Order of two Bloch levels at U in an orthorhombic lattice with space group Pbcm

A particle in the infinite continuum has H = −∇² + V, with

V = 0.5 C₁ + 0.2 C₂ − 0.3 C₃
C₁ = cos x
C₂ = sin x sin y
C₃ = sin x cos y sin z

The coordinates are the phases bᵢ·r of the cell's reciprocal basis, so ∇² = ∂x² + 1.5∂y² + 2∂z², with energies in units of ħ²b₁²/2m. Reciprocal vectors G = (h, j, l) have integer entries, and |G|² = h² + 1.5j² + 2l².

At Bloch vector k = (1/2, 0, 1/2), sector A is even under (x, y, z) → (x, −y + π, −z), and odd under (−x, y + π, z). Sector B is even under (−x, y + π, z), and odd under (x, y, −z + π). Bound their lowest levels, E_A and E_B, and Δ = E_B − E_A.

Bounds are rounded outwards (lower ones down, upper ones up), and each term in a sum's upper bound is rounded up. Percentages, and bounds on Δ for this V, come from the printed numbers.

Term by term V ≥ −(0.5×1 + 0.2×1 + 0.3×1) = −1, and subdividing the cell proves V ≥ v = −0.617.

Sector A has symmetrized waves of kinetic energy 0.75, 2.25, 2.25, …, of which ten are needed.

function | kinetic energy t | mean square
f₁ = sin(x/2) cos(z/2) | 0.75 | 1/4
f₂ = cos(x/2) sin(y + z/2) | 2.25 | 1/4
f₃ = cos(x/2) sin(y − z/2) | 2.25 | 1/4
f₄ = sin(3x/2) cos(z/2) | 2.75 | 1/4
f₅ = cos(3x/2) sin(y + z/2) | 4.25 | 1/4
f₆ = cos(3x/2) sin(y − z/2) | 4.25 | 1/4
f₇ = cos(x/2) sin(y + 3z/2) | 6.25 | 1/4
f₈ = cos(x/2) sin(y − 3z/2) | 6.25 | 1/4
f₉ = cos(3x/2) sin(y + 3z/2) | 8.25 | 1/4
f₁₀ = cos(3x/2) sin(y − 3z/2) | 8.25 | 1/4

C₁f₁ = −(1/2) f₁ + (1/2) f₄
C₂f₁ = (1/4) f₂ + (1/4) f₃ − (1/4) f₅ − (1/4) f₆
C₃f₁ = (1/8) f₂ − (1/8) f₃ − (1/8) f₅ + (1/8) f₆ + (1/8) f₇ − (1/8) f₈ − (1/8) f₉ + (1/8) f₁₀
Vf₁ = −0.25 f₁ + 0.0125 f₂ + 0.0875 f₃ + 0.25 f₄ − 0.0125 f₅ − 0.0875 f₆ − 0.0375 f₇ + 0.0375 f₈ + 0.0375 f₉ − 0.0375 f₁₀

So f₁ has energy θ = 0.75 − 0.25 = 0.5, and squared couplings (after normalization) w₂ = 0.0125² = 1/6400, w₃ = 0.0875² = 49/6400, w₄ = 0.25² = 0.0625, w₅ = 0.0125² = 1/6400, w₆ = 0.0875² = 49/6400, w₇ = 0.0375² = 9/6400, w₈ = 0.0375² = 9/6400, w₉ = 0.0375² = 9/6400 and w₁₀ = 0.0375² = 9/6400. Orthogonal to f₁, H ≥ t + v ≥ 2.25 − 0.617 = 1.633. By the Schur complement, any E below 1.633 with Σ w/(t + v − E) ≤ θ − E is a lower bound. At E = 0.452 the sum is 0.0078125/1.181 + 0.0625/1.681 + 0.0078125/3.181 + 0.0028125/5.181 + 0.0028125/7.181 ≤ 0.0067 + 0.0372 + 0.0025 + 0.0006 + 0.0004 = 0.0474, and θ − E = 0.048, so E_A ≥ 0.452. Temple's inequality, with variance Σw = 0.08375 and the second level at least 1.633, gives 0.5 − 0.08375/1.133 ≥ 0.426. V averages 0 in f₄, so f₁ + u f₄ has energy (0.5 + 0.5 u + 2.75 u²)/(1 + u²), and u = −0.11 gives E_A ≤ 0.473.

Sector B starts at t = 0.75, 2.25, 2.25, …, of which ten are needed.

function | t | mean square
g₁ = cos(x/2) cos(z/2) − cos(x/2) sin(z/2) | 0.75 | 1/2
g₂ = sin(x/2) sin(y + z/2) − sin(x/2) cos(y − z/2) | 2.25 | 1/2
g₃ = sin(x/2) cos(y + z/2) + sin(x/2) sin(y − z/2) | 2.25 | 1/2
g₄ = cos(3x/2) cos(z/2) − cos(3x/2) sin(z/2) | 2.75 | 1/2
g₅ = sin(3x/2) sin(y + z/2) − sin(3x/2) cos(y − z/2) | 4.25 | 1/2
g₆ = sin(3x/2) cos(y + z/2) + sin(3x/2) sin(y − z/2) | 4.25 | 1/2
g₇ = sin(x/2) sin(y + 3z/2) + sin(x/2) cos(y − 3z/2) | 6.25 | 1/2
g₈ = sin(x/2) cos(y + 3z/2) − sin(x/2) sin(y − 3z/2) | 6.25 | 1/2
g₉ = sin(3x/2) sin(y + 3z/2) + sin(3x/2) cos(y − 3z/2) | 8.25 | 1/2
g₁₀ = sin(3x/2) cos(y + 3z/2) − sin(3x/2) sin(y − 3z/2) | 8.25 | 1/2

C₁g₁ = (1/2) g₁ + (1/2) g₄
C₂g₁ = (1/4) g₂ + (1/4) g₃ + (1/4) g₅ + (1/4) g₆
C₃g₁ = (1/8) g₂ − (1/8) g₃ + (1/8) g₅ − (1/8) g₆ + (1/8) g₇ + (1/8) g₈ + (1/8) g₉ + (1/8) g₁₀
Vg₁ = 0.25 g₁ + 0.0125 g₂ + 0.0875 g₃ + 0.25 g₄ + 0.0125 g₅ + 0.0875 g₆ − 0.0375 g₇ − 0.0375 g₈ − 0.0375 g₉ − 0.0375 g₁₀

Here θ = 0.75 + 0.25 = 1, and w₂ = 0.0125² = 1/6400, w₃ = 0.0875² = 49/6400, w₄ = 0.25² = 0.0625, w₅ = 0.0125² = 1/6400, w₆ = 0.0875² = 49/6400, w₇ = 0.0375² = 9/6400, w₈ = 0.0375² = 9/6400, w₉ = 0.0375² = 9/6400 and w₁₀ = 0.0375² = 9/6400. E must stay below 2.25 − 0.617 = 1.633. At E = 0.932 the sum is 0.0078125/0.701 + 0.0625/1.201 + 0.0078125/2.701 + 0.0028125/4.701 + 0.0028125/6.701 ≤ 0.0112 + 0.0521 + 0.0029 + 0.0006 + 0.0005 = 0.0673, and θ − E = 0.068, so E_B ≥ 0.932. Temple's inequality, with variance Σw = 0.08375, gives 1 − 0.08375/0.633 ≥ 0.867. V averages 0 in g₄, so g₁ + u g₄ has energy (1 + 0.5 u + 2.75 u²)/(1 + u²), and u = −0.14 gives E_B ≤ 0.965.

So far 0.459 ≤ Δ ≤ 0.513, which already puts A lower. Now let P project on a sector's n functions of least kinetic energy, listed above or not. Ritz's upper bound ignores the rest. Schur's lower bound keeps the couplings to them, but lowers V to −0.617 among them. Aronszajn's lowers W = V + 0.617 ≥ 0 to WP(PWP)⁻¹PW, and also bounds the second level, which Temple's inequality needs.

sector | n | Ritz (upper) | Schur | Aronszajn | Temple | (upper − best lower)/splitting | time
A | 1 | 0.500 | 0.452 | 0.458 | 0.426 | 8.6% | 5 ms
A | 3 | 0.497 | 0.455 | 0.459 | 0.453 | 7.8% | 5 ms
A | 7 | 0.46701 | 0.46604 | 0.46604 | 0.46400 | 0.20% | 5 ms
A | 17 | 0.4661283 | 0.4661206 | 0.4661207 | 0.4660868 | 0.0016% | 6 ms
B | 1 | 1.000 | 0.932 | 0.937 | 0.867 | 13% | 5 ms
B | 3 | 0.993 | 0.934 | 0.938 | 0.913 | 11% | 5 ms
B | 7 | 0.9542 | 0.9527 | 0.9527 | 0.9463 | 0.31% | 6 ms
B | 17 | 0.952898 | 0.952879 | 0.952879 | 0.952731 | 0.0039% | 7 ms
B | 41 | 0.95288083 | 0.95288069 | 0.95288069 | 0.95287877 | 2.9×10⁻⁵% | 11 ms

Hence 0.48675239 ≤ Δ ≤ 0.48676013, and A is lower. Among all the levels at this k (uncertified), E_A is shared by bands 1 and 2 and E_B is shared by bands 3 and 4.

First-order perturbation theory gives Δ = 0.5. Second order gives 0.5 − 0.0078125/1.5 − 0.0625/2 − 0.0078125/3.5 − 0.0028125/5.5 − 0.0028125/7.5 ≈ 0.4604 for A, which is provably too low, by about 1.2% of |Δ|. For B it gives 1 − 0.0078125/1.5 − 0.0625/2 − 0.0078125/3.5 − 0.0028125/5.5 − 0.0028125/7.5 ≈ 0.9604, which is provably too high, by about 1.5% of |Δ|.

With λV in place of V, second order predicts Δ ≈ 0.5 λ.

λ | predicted | certified Δ
−1 | −0.500 | [−0.487, −0.486]
0.25 | 0.125 | [0.124, 0.125]
0.5 | 0.250 | [0.248, 0.249]
1 | 0.500 | [0.486, 0.487]
2 | 1.00 | [0.888, 0.889]
4 | 2.00 | [1.19, 1.20]